7 repelling beads joined by 9 springs

Classical beads a to g move in three dimensions. Each of the springs ab, ag, bc, bg, cd, cg, de, df, ef has the energy r²/2, and each of the 21 pairs of beads adds 1/r, r being their distance. Springs can cross. Enclose the lowest energy E₀.

Bounds are rounded outwards (lower ones down, upper ones up), the best c down, and energies in other dimensions up. Gaps come from the printed bounds.

For any w > 0, 1/r ≥ m(w) − wr²/2 with m = (3/2)w^(1/3), and equality at w = 1/r³. Giving each pair a weight w leaves Σ m(w) plus a quadratic form in the positions, with the matrix Ω = L − L(w), where L is the springs' graph Laplacian and L(w) that of the weights. So Ω ⪰ 0 proves E₀ ≥ Σ m(w).

Equal weights. The degrees are 2, 3, 3, 3, 2, 2, 3, and det(λ − L) = λ(λ − 3)(λ − 4)(λ⁴ − 11λ³ + 40λ² − 52λ + 14). Its lowest nonzero root, 0.3588, must cover the eigenvalue 7w of L(w), so w = 0.05125 (rounded down) and E₀ ≥ 11.70.

Paths. There are 9, 5, 5, 2 pairs at graph distances D = 1, 2, 3, 4. Try w = c/D³. By Cauchy–Schwarz a pair's r² is at most D times the sum of r² along a shortest path, so it loads each spring there by c/D², shared equally among such paths. The loads, divided by c, are
cd: 1 + 4/4 + 5/9 + 2/16 = 2.6806
bc cg: 1 + (3/2)/4 + (5/2)/9 + 1/16 = 1.7153
de df: 1 + 1/4 + 2/9 + 1/16 = 1.5347
ab ag: 1 + (1/2)/4 + (1/2)/9 + 1/16 = 1.2431
bg ef: 1
Loads up to 1 keep Ω ⪰ 0, so c ≈ 0.3731. The unrounded c gives m ≈ 1.0798, 0.5399, 0.3599, 0.2700 and E₀ ≥ 14.75. Testing Ω directly allows c = 0.4937, for 16.20.

Free weights. E is convex in the Gram matrix of the beads, so its minimum in 6 dimensions is easy to find, and its unrounded distances give the best w, here rounded down.
pairs | D | r | w | m
ab ag | 1 | 1.079 | 0.795 | 1.3896
bc cg | 1 | 1.208 | 0.566 | 1.2408
bg | 1 | 0.923 | 1.27 | 1.6244
cd | 1 | 1.488 | 0.303 | 1.0075
de df | 1 | 1.141 | 0.672 | 1.3139
ef | 1 | 0.966 | 1.1 | 1.5484
ac | 2 | 2.092 | 0.109 | 0.7165
bd dg | 2 | 2.646 | 0.054 | 0.5670
ce cf | 2 | 2.568 | 0.059 | 0.5839
ad | 3 | 3.581 | 0.0217 | 0.4184
be bf eg fg | 3 | 3.700 | 0.0197 | 0.4051
ae af | 4 | 4.640 | 0.01 | 0.3232
Ω has the diagonal 0.259, 0.276, 1.338, 1.223, 0.12, 0.12, 0.276, and exact elimination finds only the positive pivots 0.259, 0.114, 0.227, 0.125, 0.01, 0.0007. So E₀ ≥ 17.772. Weights of 14 digits (<0.01 s) give 17.782807, and with the best of 150 descents in 3D,
17.782807 ≤ E₀ ≤ 17.782808.

Relative to the upper bound, the gap is 34% with equal weights, 17% with paths, 8.9% with the best c and under 0.0001% with free weights. The relaxed optimum spans 3 dimensions (numerically), with Σx² = 21.1, 0.467, 0.426 along its principal axes. The best energies found in 1D (18.8716) and in 2D (17.7833) obey the same bound.